Stability against breakup of charges (+3, −2, +3, −2) of masses (5, 2, 1, 1)

Four point charges move in continuous three-dimensional space, with H = Σ pᵢ²/2mᵢ + Σᵢ<ⱼ qᵢqⱼ/rᵢⱼ and ħ = 1. Particles 1 to 4 have charges +3, −2, +3, −2 and masses 5, 2, 1, 1. E is the bottom of the spectrum, at zero total momentum. Labels such as 12 name groups of particles. Is there a bound state, and by how much?

All bounds are rounded outwards (lower ones down, upper ones up). Percentages come from the printed numbers and, except the first trial function's, are rounded down.

By the HVZ theorem the continuum starts at the lowest breakup into two fragments. A trial energy proves binding only against lower bounds on those. A fragment with no attraction counts as 0, and a pair with attraction −g/r and ν = 1/mᵢ + 1/mⱼ has −g²/(2ν). Triples are bounded below by a verified local energy (Barta) or by their pairs. Upper bounds come from Gaussians or from their own breakups. Rounded outwards:
12: g = 6, ν = 0.7, energy [−25.715, −25.714]
14: g = 6, ν = 1.2, energy −15
23: g = 6, ν = 1.5, energy −12
34: g = 6, ν = 2, energy −9
123: [−25.755, −25.714], not shown to be below its pair 12
124: [−28.307, −28.212], at least 9.7% below its pair 12
134: [−15.023, −15.000], not shown to be below its pair 14
234: [−14.175, −14.130], at least 17% below its pair 23

The breakups are:
fragments | their charges | energy
12 + 34 | +1, +1 | [−34.715, −34.714]
124 + 3 | −1, +3 | [−28.307, −28.212]
14 + 23 | +1, +1 | −27
123 + 4 | +4, −2 | [−25.755, −25.714]
134 + 2 | +4, −2 | [−15.023, −15.000]
234 + 1 | −1, +3 | [−14.175, −14.130]
13 + 24 | +6, −4 | 0
The lowest is 12 + 34.

A first trial function is exp(−Σ aᵢⱼrᵢⱼ²), with a₁₂ = 21, a₁₄ = 0.048, a₂₃ = 0.031, a₃₄ = 2.5 and the rest zero. Its kinetic energy is (3/2)Σaν ≈ (3/2)(21 × 0.7 + 0.048 × 1.2 + 0.031 × 1.5 + 2.5 × 2) ≈ 29.7. Each ⟨1/r⟩ is √(8/(πΩ)), where Ω is the pair's resistance in a network of conductances aᵢⱼ: Ω₁₂ = 0.04758, Ω₁₃ = 12.81, Ω₁₄ = 12.73, Ω₂₃ = 12.82, Ω₂₄ = 12.74, Ω₃₄ = 0.3970. The potential energy is −6 × 7.316 + 9 × 0.4459 − 6 × 0.4473 − 6 × 0.4457 + 4 × 0.4471 − 6 × 2.533 ≈ −58.7. The total, about −29.0, is 16% short of −34.715.

Sums of such Gaussians, with every aᵢⱼ locally optimized as a random search adds terms, under a growing cap on their widths, give in ball arithmetic the upper bounds U. Margins are relative, and rounded down.
Gaussians | U | margin below −34.715 | seconds
1 | −29.1 | −16.2% | 0.08
3 | −33.3 | −4.08% | 0.3
8 | −34.4 | −0.908% | 0.8
20 | −34.600 | −0.332% | 1.8
60 | −34.648 | −0.194% | 3.8
200 | −34.694 | −0.0605% | 14

The best U stays 0.020 above the fragments' upper bound, with ⟨r₂₃⟩ = 58 in the last trial state. So no binding is found, though these bounds don't exclude it. A separate splitting of H into triples gives E ≥ −35.69, so the binding energy is at most 0.976.